Choosing moments to bound the energy of a C₈H₆ dication with one triangle and one heptagon in the Pariser–Parr–Pople model

The neutral parent is C₈H₆, with the SMILES C1=CC=C2C=C2C=C1. Its eight carbons, numbered in that order, have one π orbital each, and the nine bonds are 1–2–…–8, 1–8 and 4–6. The Hamiltonian is H = −t Σ hᵢⱼ + U Σ nᵢ↑nᵢ↓ + Σ Vᵢⱼ(nᵢ − 1)(nⱼ − 1), where hᵢⱼ = Σσ (c†ᵢσ cⱼσ + h.c.) hops along a bond. Here t = 2.4 eV and U = 8 eV. The geometry is idealized as flat, with bonds of 1.4 Å and regular rings. The last sum has each pair of atoms once. At r Å apart, Vᵢⱼ is the screened form U/(2√(1 + 0.6117r²)) rounded to 0.01 eV, which at the shortest distances gives 2.70 eV at 1.40 Å, 1.81 eV at 2.52 Å and 1.67 eV at 2.79 Å.

E₀ is the lowest energy of this finite lattice model with six π electrons. Which of 12 families of constraints raise a lower bound on it most cheaply?

Bounds are rounded outwards (lower ones down, upper ones up), and in the table of candidates, shares between 1.5% and 2% are rounded down. Unless stated otherwise, gaps and percentages come from the printed numbers.

The Hückel levels are −5.761, −3.807, −2.993, 0, 1.068, 2.720, 4.325 and 4.449 eV, so six free electrons close a shell below a gap of 2.993 eV, at a total of −25.12 eV. With the interaction, the best determinant found gives E₀ ≤ −17.385 eV, and a Lanczos vector of spin 0 over 3136 determinants gives E₀ ≤ −18.612 eV. Their difference, 1.227 eV, serves as the correlation energy.

A ground state makes the matrix ⟨A†B⟩ positive semidefinite for A, B in any list of operators, and has ⟨A†(Σnᵢ − 6)⟩ = 0, so the least ⟨H⟩ under these conditions is a lower bound. The first list has 1, cᵢσ, nᵢ, nᵢ↑nᵢ↓, cᵢ↑cᵢ↓, the spins Sᵢ and their adjoints. Averaging over spin rotations and the symmetry (2↔8, 3↔7, 4↔6) leaves 119 unknown moments, and the bound is −24.116 eV. No state has the optimal moments found. They make atom 4 empty, single and double with probabilities p₀ = 0.226, p₁ = 0.774 and p₂ = 0.000, for which Cauchy–Schwarz limits √(⟨h₃₄⟩² + ⟨h₄₅⟩² + ⟨h₄₆⟩²) to √(8p₁)(√p₀ + √p₂) = 1.18, yet they have √(1.018² + 1.154² + 1.044²) = 1.86.

At atom 4 the equations of motion are
  [c₄↑, H] = −2.4c₃↑ − 2.4c₅↑ − 2.4c₆↑ + 8n₄↓c₄↑ + φc₄↑,
  [n₄↓c₄↑, H] = 8n₄↓c₄↑ + φn₄↓c₄↑ − 2.4(n₄↓c₃↑ − S⁻₄c₃↓ + c†₃↓c₄↑c₄↓) − 2.4(n₄↓c₅↑ − S⁻₄c₅↓ + c†₅↓c₄↑c₄↓) − 2.4(n₄↓c₆↑ − S⁻₄c₆↓ + c†₆↓c₄↑c₄↓),
where φ = 2.7(n₃ − 1) + 2.7(n₅ − 1) + 2.7(n₆ − 1) + 1.81(n₂ − 1) + … is the potential of the other atoms.
They suggest some of these 12 candidates, each taken together with adjoints, spin-rotated images and i ↔ j:
- Hubbard operators: nᵢ↓cᵢ↑ on the 8 atoms
- bond hops: c†ᵢσ cⱼσ′ on the 9 bonds
- bond pairs: cᵢσ cⱼσ′ on the 9 bonds
- spin-dressed electrons: Sᶻᵢcⱼ↑ + S⁻ᵢcⱼ↓ on the 9 bonds
- charge-dressed electrons: nᵢcⱼ↑ on the 9 bonds
- pair-dressed holes: c†ⱼ↓cᵢ↑cᵢ↓ on the 9 bonds
- spin twists: Sᵢ×Sⱼ on the 9 bonds
- distant pair dressings: c†ₖ↓cᵢ↑cᵢ↓ on the 9 pairs i, k two bonds apart
- distant hops: c†ᵢσ cₖσ′ on the 9 pairs i, k two bonds apart
- three-site operators: the spin-½ parts of c†cc, one factor per atom, on the 10 connected triples
- two-site density matrices: ρ ⪰ 0 on the 9 bonds
- stationarity conditions: ⟨[H, A†B]⟩ = 0, true of any eigenstate, for A and B of the form cᵢ↑ or nᵢ↓cᵢ↑

Each round tries every candidate left. The table gives the share of the remaining gap that it closes, and in brackets the moments that it adds. Of those that close at least 2% and a third of the round's largest share, the best per added moment is kept. A row ends when its family is kept. We stop after six rounds. Figures for sets whose bounds aren't printed use unrounded values.

candidate | round 1 | round 2 | round 3 | round 4 | round 5 | round 6
Hubbard operators | 70% (45) | 67% (31)
bond hops | 81% (162) | 73% (153) | 41% (153)
bond pairs | 36% (77) | 14% (68) | <0.1% (68) | 6% (52) | 3% (52) | 0.2% (52)
spin-dressed electrons | 0% (139) | 34% (125) | 20% (176) | 37% (158)
charge-dressed electrons | 24% (138) | 20% (124) | 36% (175) | 24% (157) | 33% (257)
pair-dressed holes | 45% (129) | 34% (120) | 3% (174) | 14% (158) | 27% (258) | 35% (363)
spin twists | 0% (20) | 4% (20) | 0% (20) | 7% (56) | 2% (44) | 1.8% (44)
distant pair dressings | 6% (129) | 3% (129) | 5% (174) | 5% (172) | 7% (282) | 13% (390)
distant hops | 3% (165) | 6% (165) | 3% (156) | 30% (240) | 17% (215) | 9% (195)
three-site operators | 0% (808) | 1% (808) | 9% (974) | 43% (874) | 50% (1229) | 62% (1432)
two-site density matrices | 32% (14)
stationarity conditions | 0% (55) | 0% (55) | 0% (55) | <0.1% (51) | 0% (51) | 0.1% (49)

round | added | moments | largest block | seconds for the kept set | E₀ ≥ | gap/correlation energy
1 | two-site density matrices | 133 | 10 | 0.1 | −22.334 | 303%
2 | Hubbard operators | 164 | 10 | 0.1 | −19.846 | 101%
3 | bond hops | 317 | 19 | 0.2 | −19.339 | 59%
4 | spin-dressed electrons | 475 | 19 | 0.3 | −19.072 | 37%
5 | charge-dressed electrons | 732 | 28 | 1.4 | −18.922 | 25%
6 | pair-dressed holes | 1095 | 37 | 2.7 | −18.815 | 17%

The spin-dressed electrons work together with the two-site density matrices: they raise the bound by under 0.001 eV in round 1, but by 1.249 eV in round 2. Once the Hubbard operators are in, the gain from bond hops falls from 2.704 eV to 0.507 eV. Leaving one family out of the final set multiplies its gap by 1.00 (two-site density matrices), 1.68 (Hubbard operators), 1.57 (bond hops), 2.2 (spin-dressed electrons), 1.67 (charge-dressed electrons) and 1.53 (pair-dressed holes).

Here are some uncertified moments of the optima found, beside the symmetry-averaged trial state's. Some spin correlations are left out.

moment | round 1 | round 2 | round 6 | trial state
⟨n₁⟩ | 0.769 | 0.736 | 0.725 | 0.716
⟨n₂⟩ | 0.784 | 0.777 | 0.801 | 0.806
⟨n₃⟩ | 0.802 | 0.790 | 0.782 | 0.782
⟨n₄⟩ | 0.791 | 0.770 | 0.763 | 0.764
⟨n₅⟩ | 0.477 | 0.592 | 0.580 | 0.579
⟨n₁↑n₁↓⟩ | 0.035 | 0.073 | 0.074 | 0.078
⟨n₂↑n₂↓⟩ | 0.051 | 0.085 | 0.095 | 0.104
⟨n₃↑n₃↓⟩ | 0.035 | 0.073 | 0.080 | 0.088
⟨n₄↑n₄↓⟩ | 0.030 | 0.097 | 0.101 | 0.104
⟨n₅↑n₅↓⟩ | 0.017 | 0.041 | 0.044 | 0.047
⟨h₁₂⟩ | 1.245 | 1.147 | 1.123 | 1.123
⟨h₂₃⟩ | 1.237 | 1.247 | 1.266 | 1.294
⟨h₃₄⟩ | 1.147 | 0.971 | 0.925 | 0.907
⟨h₄₅⟩ | 1.077 | 1.150 | 1.153 | 1.164
⟨h₄₆⟩ | 1.001 | 0.985 | 1.011 | 1.024
⟨S₁·S₂⟩ | – | – | −0.181 | −0.167
⟨S₂·S₃⟩ | – | – | −0.246 | −0.245
⟨S₃·S₄⟩ | – | – | −0.119 | −0.108
⟨S₄·S₅⟩ | – | – | −0.166 | −0.165

The mean occupations per one-electron orbital, each rounded on its own, are:

level | round 1 | round 2 | round 6 | trial state
−5.761 | 1.996 | 1.969 | 1.965 | 1.961
−3.807 | 1.993 | 1.915 | 1.917 | 1.931
−2.993 | 1.984 | 1.851 | 1.873 | 1.908
0.000 | 0.007 | 0.174 | 0.099 | 0.069
1.068 | 0.016 | 0.074 | 0.071 | 0.053
2.720 | 0.003 | 0.001 | 0.024 | 0.022
4.325 | 0.000 | 0.001 | 0.022 | 0.022
4.449 | 0.002 | 0.014 | 0.027 | 0.033

With the multipliers checked in interval arithmetic, the families kept give −18.815 ≤ E₀ ≤ −18.612 eV. For the plain Hubbard model on the same graph, in units of t, here is the bracket with the first list and Hubbard operators, and the share of it that one more family closes.

model | Hubbard, U = 1t | Hubbard, U = 2t | Hubbard, U = 4t
E₀ ≤ | −9.432 | −8.593 | −7.392
E₀ ≥ | −9.502 | −8.836 | −8.050
bond hops | 1% | 13% | 20%
bond pairs | 0% | 0% | 0%
spin-dressed electrons | 61% | 64% | 66%
charge-dressed electrons | 33% | 32% | 34%
pair-dressed holes | 15% | 15% | 13%
spin twists | 0% | 0% | 0%
distant pair dressings | 14% | 13% | 10%
distant hops | 0% | 0% | 0%
three-site operators | 26% | 24% | 21%
two-site density matrices | 0.2% | 3% | 23%
stationarity conditions | 0.5% | 1% | 1%